Order of two Bloch levels at X in a tetragonal lattice with space group P4₂/nnm

A particle in the infinite continuum has H = −∇² + V, with

V = −0.2 C₁ − 0.3 C₂
C₁ = sin x sin z − sin y sin z
C₂ = cos x cos y cos z

The coordinates are the phases bᵢ·r of the cell's reciprocal basis, so ∇² = ∂x² + ∂y² + 0.75∂z², with energies in units of ħ²b₁²/2m. Reciprocal vectors G = (h, j, l) have integer entries, and |G|² = h² + j² + 0.75l².

At Bloch vector k = (1/2, 0, 0), sector A is even under (x, y, z) → (−x, −y, −z), and odd under (−x, y + π, z + π). Sector B is even under (x, −y + π, −z + π), and odd under (−x + π, −y + π, z). Bound their lowest levels, E_A and E_B, and Δ = E_B − E_A.

Bounds and percentage ranges are rounded outwards (lower limits down, upper ones up). Percentages, and bounds on Δ for this V, come from the printed numbers.

Term by term V ≥ −(0.2×2 + 0.3×1) = −0.7, and subdividing the cell proves V ≥ v = −0.401.

Sector A has symmetrized waves of kinetic energy 1, 1.25, 2, …, of which 18 are needed.

function | kinetic energy t | mean square
f₁ = cos(x/2) cos z | 1 | 1/4
f₂ = cos(x/2) cos y | 1.25 | 1/4
f₃ = sin(x/2) sin(y + z) | 2 | 1/4
f₄ = sin(x/2) sin(y − z) | 2 | 1/4
f₅ = cos(3x/2) cos z | 3 | 1/4
f₆ = cos(3x/2) cos y | 3.25 | 1/4
f₇ = sin(x/2) sin 2z | 3.25 | 1/4
f₈ = sin(3x/2) sin(y + z) | 4 | 1/4
f₉ = sin(3x/2) sin(y − z) | 4 | 1/4
f₁₀ = cos(x/2) cos(y + 2z) | 4.25 | 1/4
f₁₁ = cos(x/2) cos(y − 2z) | 4.25 | 1/4
f₁₂ = cos(x/2) cos(2y + z) | 5 | 1/4
f₁₃ = cos(x/2) cos(2y − z) | 5 | 1/4
f₁₄ = sin(3x/2) sin 2z | 5.25 | 1/4
f₁₅ = cos(3x/2) cos(y + 2z) | 6.25 | 1/4
f₁₆ = cos(3x/2) cos(y − 2z) | 6.25 | 1/4
f₁₇ = cos(3x/2) cos(2y + z) | 7 | 1/4
f₁₈ = cos(3x/2) cos(2y − z) | 7 | 1/4

C₁f₁ = (1/4) f₇ + (1/4) f₁₀ − (1/4) f₁₁ + (1/4) f₁₄
C₂f₁ = (1/4) f₂ + (1/4) f₆ + (1/8) f₁₀ + (1/8) f₁₁ + (1/8) f₁₅ + (1/8) f₁₆
Vf₁ = −0.075 f₂ − 0.075 f₆ − 0.05 f₇ − 0.0875 f₁₀ + 0.0125 f₁₁ − 0.05 f₁₄ − 0.0375 f₁₅ − 0.0375 f₁₆
C₁f₂ = (1/4) f₃ − (1/4) f₄ + (1/4) f₈ − (1/4) f₉ + (1/4) f₁₂ − (1/4) f₁₃
C₂f₂ = (1/4) f₁ + (1/4) f₅ + (1/8) f₁₂ + (1/8) f₁₃ + (1/8) f₁₇ + (1/8) f₁₈
Vf₂ = −0.075 f₁ − 0.05 f₃ + 0.05 f₄ − 0.075 f₅ − 0.05 f₈ + 0.05 f₉ − 0.0875 f₁₂ + 0.0125 f₁₃ − 0.0375 f₁₇ − 0.0375 f₁₈

So f₁ has energy θ = 1, and squared couplings (after normalization) w₂ = 0.075² = 0.005625, w₆ = 0.075² = 0.005625, w₇ = 0.05² = 0.0025, w₁₀ = 0.0875² = 49/6400, w₁₁ = 0.0125² = 1/6400, w₁₄ = 0.05² = 0.0025, w₁₅ = 0.0375² = 9/6400 and w₁₆ = 0.0375² = 9/6400. Orthogonal to f₁ and f₂, H ≥ t + v ≥ 2 − 0.401 = 1.599. So E = 0.97 is a lower bound if the Schur complement of H − E on f₁ and f₂ is nonnegative. Each other function lowers that by at most the product of its couplings over t + v − E, which leaves 1/4 × [[a, b], [b, c]], with
a = 0.03 − 0.008125/1.879 − 0.0078125/2.879 − 0.0025/3.879 − 0.0028125/4.879 ≥ 0.0217
c = 0.28 − 0.005/0.629 − 0.005625/1.629 − 0.005/2.629 − 0.0078125/3.629 − 0.0028125/5.629 ≥ 0.264
b = −0.075
As a > 0 and ac ≥ b², E_A ≥ 0.97. From above, f₁ + u f₂ has energy (1 − 0.15 u + 1.25 u²)/(1 + u²), and u = 0.28 gives E_A ≤ 0.980.

Sector B starts at t = 0.25, 1, 1.25, …, of which 18 are needed.

function | t | mean square
g₁ = cos(x/2) − sin(x/2) | 0.25 | 1
g₂ = cos(x/2) sin z − sin(x/2) sin z | 1 | 1/2
g₃ = cos(x/2) sin y − sin(x/2) sin y | 1.25 | 1/2
g₄ = cos(x/2) cos(y + z) + sin(x/2) cos(y − z) | 2 | 1/2
g₅ = sin(x/2) cos(y + z) + cos(x/2) cos(y − z) | 2 | 1/2
g₆ = cos(3x/2) + sin(3x/2) | 2.25 | 1
g₇ = cos(3x/2) sin z + sin(3x/2) sin z | 3 | 1/2
g₈ = cos(3x/2) sin y + sin(3x/2) sin y | 3.25 | 1/2
g₉ = cos(x/2) cos 2z − sin(x/2) cos 2z | 3.25 | 1/2
g₁₀ = cos(3x/2) cos(y + z) − sin(3x/2) cos(y − z) | 4 | 1/2
g₁₁ = sin(3x/2) cos(y + z) − cos(3x/2) cos(y − z) | 4 | 1/2
g₁₂ = cos(x/2) cos 2y − sin(x/2) cos 2y | 4.25 | 1/2
g₁₃ = sin(x/2) sin(y + 2z) − cos(x/2) sin(y − 2z) | 4.25 | 1/2
g₁₄ = cos(3x/2) cos 2z + sin(3x/2) cos 2z | 5.25 | 1/2
g₁₅ = cos(3x/2) cos 2y + sin(3x/2) cos 2y | 6.25 | 1/2
g₁₆ = sin(3x/2) sin(y + 2z) + cos(3x/2) sin(y − 2z) | 6.25 | 1/2
g₁₇ = cos(x/2) cos(2y + 2z) − sin(x/2) cos(2y − 2z) | 7.25 | 1/2
g₁₈ = cos(3x/2) cos(2y + 2z) + sin(3x/2) cos(2y − 2z) | 9.25 | 1/2

C₁g₁ = −(1/2) g₂ + (1/2) g₄ − (1/2) g₅ + (1/2) g₇
C₂g₁ = (1/4) g₄ + (1/4) g₅ + (1/4) g₁₀ − (1/4) g₁₁
Vg₁ = 0.1 g₂ − 0.175 g₄ + 0.025 g₅ − 0.1 g₇ − 0.075 g₁₀ + 0.075 g₁₁
C₁g₄ = (1/4) g₁ + (1/4) g₃ − (1/4) g₈ − (1/4) g₉ − (1/4) g₁₂ + (1/4) g₁₃ + (1/4) g₁₆ + (1/4) g₁₇
C₂g₄ = (1/8) g₁ + (1/8) g₆ + (1/8) g₉ + (1/8) g₁₂ + (1/8) g₁₄ + (1/8) g₁₅ + (1/8) g₁₇ + (1/8) g₁₈
Vg₄ = −0.0875 g₁ − 0.05 g₃ − 0.0375 g₆ + 0.05 g₈ + 0.0125 g₉ + 0.0125 g₁₂ − 0.05 g₁₃ − 0.0375 g₁₄ − 0.0375 g₁₅ − 0.05 g₁₆ − 0.0875 g₁₇ − 0.0375 g₁₈

Here θ = 0.25, and w₂ = 0.1²/2 = 0.005, w₄ = 0.175²/2 = 0.0153125, w₅ = 0.025²/2 = 0.0003125, w₇ = 0.1²/2 = 0.005, w₁₀ = 0.075²/2 = 0.0028125 and w₁₁ = 0.075²/2 = 0.0028125. Keeping g₁ and g₄, with E = 0.2239 below 1 − 0.401:
a = 0.0261 − 0.005/0.3751 − 0.0003125/1.3751 − 0.005/2.3751 − 0.005625/3.3751 ≥ 0.00877
c = 0.88805 − 0.00125/0.6251 − (9/6400)/1.6251 − (17/12800)/2.6251 − (17/12800)/3.6251 − (9/12800)/4.6251 − (1/512)/5.6251 − (49/12800)/6.6251 − (9/12800)/8.6251 ≥ 0.88315
b = −0.0875
As a > 0 and ac ≥ b², E_B ≥ 0.2239. From above, g₁ + u g₄ has energy (0.25 − 0.175 u + u²)/(1 + 0.5 u²), and u = 0.1 gives E_B ≤ 0.2413.

So far −0.7561 ≤ Δ ≤ −0.7287, which already puts B lower. Now let P project on a sector's n functions of least kinetic energy, listed above or not. Ritz's upper bound ignores the rest. Schur's lower bound keeps the couplings to them, but lowers V to −0.401 among them. Aronszajn's lowers W = V + 0.401 ≥ 0 to WP(PWP)⁻¹PW, and also bounds the second level, which Temple's inequality needs.

sector | n | Ritz (upper) | Schur | Aronszajn | Temple | (upper − best lower)/splitting | time
A | 1 | 1.00 | 0.81 | 0.82 | −0.08 | 24% | 3 ms
A | 4 | 0.9789 | 0.9707 | 0.9709 | 0.9026 | 1.1% | 2 ms
A | 9 | 0.9754 | 0.9714 | 0.9715 | 0.9287 | 0.53% | 3 ms
A | 22 | 0.9719032 | 0.9718980 | 0.9718981 | 0.9717573 | 0.00069% | 4 ms
B | 1 | 0.250 | 0.221 | 0.223 | 0.166 | 3.6% | 3 ms
B | 3 | 0.244 | 0.228 | 0.228 | 0.206 | 2.2% | 3 ms
B | 7 | 0.2327 | 0.2309 | 0.2309 | 0.2245 | 0.24% | 3 ms
B | 16 | 0.231132 | 0.231097 | 0.231098 | 0.230865 | 0.0046% | 4 ms
B | 37 | 0.23110081 | 0.23110006 | 0.23110006 | 0.23109077 | 0.00010% | 33 ms

Hence −0.74080314 ≤ Δ ≤ −0.74079729, and B is lower. Among all the levels at this k (uncertified), E_A is shared by bands 5 and 6 and E_B is shared by bands 1 and 2.

First-order perturbation theory gives Δ = −0.75. Second order gives 1 − 0.005625/0.25 − 0.008125/2.25 − 0.0078125/3.25 − 0.0025/4.25 − 0.0028125/5.25 ≈ 0.9703611 for A, which is provably too low, by about 0.21% of |Δ|. For B it gives 0.25 − 0.005/0.75 − 0.015625/1.75 − 0.005/2.75 − 0.005625/3.75 ≈ 0.2310866, which is provably too low, by 0.0018% to 0.0020% of |Δ|.

By Hellmann–Feynman, ⟨C⟩ is a level's slope in that term's amplitude. Every term has mean 0 in f₁ and g₁. The means in the converged states are uncertified, and the last column is proved.

term | mean in state A | in state B | Δ without the term
C₁ | 0.03 | 0.14 | [−0.731, −0.730]
C₂ | 0.16 | 0.03 | [−0.762, −0.761]